Young-diagram inequalities for the SU(3) comb

For each n ∈ ℤ, the sites aₙ and bₙ have three states (colours), P swaps two sites, and

H = Σₙ [−P(aₙ, aₙ₊₁) + P(aₙ, bₙ)].

Bound the ground-state energy per cell, e, in exact rationals.

Bounds and percentage ranges are rounded outwards (lower ends down, upper ends up). The gap and percentages come from the printed bounds.

Averaged over n, let x = ⟨P(aₙ, aₙ₊₁)⟩ and y = ⟨P(aₙ, bₙ)⟩, so that e = −x + y. A block here is two groups of sites, with one coupling inside each and one between them. The sum P(A) of all swaps in a group equals Σ(column − row) over the boxes of its Young diagram, which has at most three rows and is written by row lengths. The swaps across are P(A; B) = P(A ∪ B) − P(A) − P(B), and α⊗β → γ gives the diagrams of A, B and A ∪ B. A block's lowest level is a linear inequality on the means, and a linear program combines these.

Single bonds give x ≤ 1 and y ≥ −1, so e ≥ −1 − 1 = −2. Such blocks of three, four, five or six gain nothing in x and y alone.

All two-group blocks of up to six among seven consecutive sites (ordered a₁, b₁, a₂, …), with 10 unknowns, stay at −2.

From above, take products of antisymmetrized blocks. A swap is −1 inside one, and between blocks its mean is the chance of equal colours. Periods of 1, 2, 3 and 4 cells were searched.
- Single sites, repeated every cell: give colour 1 to a₁ and colour 2 to b₁. Then x = 1 and y = 0, so e ≤ −1.
- Pairs, repeated every cell: antisymmetrize a₁b₁ in colours {1, 2}. Then x = 1/2 and y = −1, so e ≤ −3/2 = −1.5.
- Up to three sites: nothing lower was found.

Numerically, weighted clusters of 9 sites certify e ≥ −1.6471 (3 s), and a matrix-product state of bond dimension 32 certifies e ≤ −1.6442 (0.9 s). The gap between the rational bounds −2 and −3/2 is 0.500, about 30% of |e| ≈ 1.6442. By the numerical bounds, the rational lower bound's own error is 70 to 72% of that gap.

The matrix-product state has x = 0.752 and y = −0.892 (uncertified). Its excess over −2 is the sum of each inequality's slack times its multiplier:

inequality | slack | multiplier | product
x ≤ 1 | 0.248 | 1 | 0.248
y ≥ −1 | 0.108 | 1 | 0.108

These products, from the rounded means, add up to 0.356.